The mass polarization in the lowest ³D level of Ar¹⁴⁺, from bounds on energies

Ar¹⁴⁺ has four electrons around a clamped point nucleus of charge Z = 18. In the continuum, H = Σᵢ(pᵢ²/2 − 18/rᵢ) + Σᵢ<ⱼ 1/rᵢⱼ hartree. The sector ³D has spin 1, L = 2 and even parity, with multiplets at E₁ ≤ E₂ ≤ …. Enclose the mean of A = Σᵢ<ⱼ pᵢ·pⱼ in the exact state at E₁.

Bounds, including the one on the percentage change in the shift, are rounded outwards (lower ones down, upper ones up). Widths and that change come from the printed bounds.

Let E(s) be the lowest ³D level of H + sA. Using the exact state as a trial function for it gives E(s) ≤ E₁ + s⟨A⟩. So an upper bound on E₁ and a lower bound on E(s) confine ⟨A⟩, from below if s > 0 and from above if s < 0. With 320 Gaussians exp(−Σ aᵢⱼ rᵢ·rⱼ) times (uₓ + iu_y)(vₓ + iv_y), with u and v linear in the rᵢ, projected on ³D, E₁ ≤ −359.2172. That state has ⟨A⟩ = 3.847, which isn't a bound. A separate calculation gives E₁ ≥ −359.236 and E₂ ≥ −358.367.

With T the kinetic energy, (Σpᵢ)² ≥ 0 gives A ≥ −T, and Σ(pᵢ − pⱼ)² ≥ 0 gives A ≤ 3T. The virial theorem has ⟨T⟩ = −E₁, so for free −359.236 ≤ ⟨A⟩ ≤ 1077.708.

Temple's inequality for H + sA needs a lower bound ρ on its second level. The kinetic energy T + sA is at least (1 − s)T for s > 0, and (1 − 3|s|)T for s < 0. By dilation, −358.367 divided by the same factor will do. It sinks to −359.2172 at s = 0.0024 and s = −7.9×10⁻⁴, which limits the steps. We reoptimize the Gaussians for each s, and use the form of the inequality that weights the residual by inverse kinetic energy, in ball arithmetic. The sixth column is the width of E(s)'s enclosure divided by the size of s.
s | ρ | E(s) ≤ | E(s) ≥ | ⟨A⟩ | width per step | seconds
−0.0003 | −358.690 | −359.2184 | −359.3502 | ≤ 444 | 440 | 280
−0.0001 | −358.475 | −359.2176 | −359.3114 | ≤ 942 | 940 | 270
−0.00003 | −358.400 | −359.2173 | −359.3025 | ≤ 2844 | 2800 | 280
0.00003 | −358.378 | −359.2171 | −359.3004 | ≥ −2774 | 2800 | 270
0.0001 | −358.403 | −359.2168 | −359.3025 | ≥ −853 | 860 | 280
0.0003 | −358.475 | −359.2161 | −359.3103 | ≥ −311 | 310 | 280

The best steps are 0.0003 and −0.0003, so −311 ≤ ⟨A⟩ ≤ 444, a width of 210% of the kinetic energy. At s = 0 the same inequality gives E₁ ≥ −359.3025, a width of only 0.085.

To first order a nucleus of mass M shifts the level by ⟨(Σpᵢ)²⟩/2M = (−E₁ + ⟨A⟩)/M. With −359.236 ≤ E₁ ≤ −359.2172, the numerator lies in [48, 804]. The sign of ⟨A⟩ isn't decided, but it changes the shift that reduced masses alone would give by at most 130%.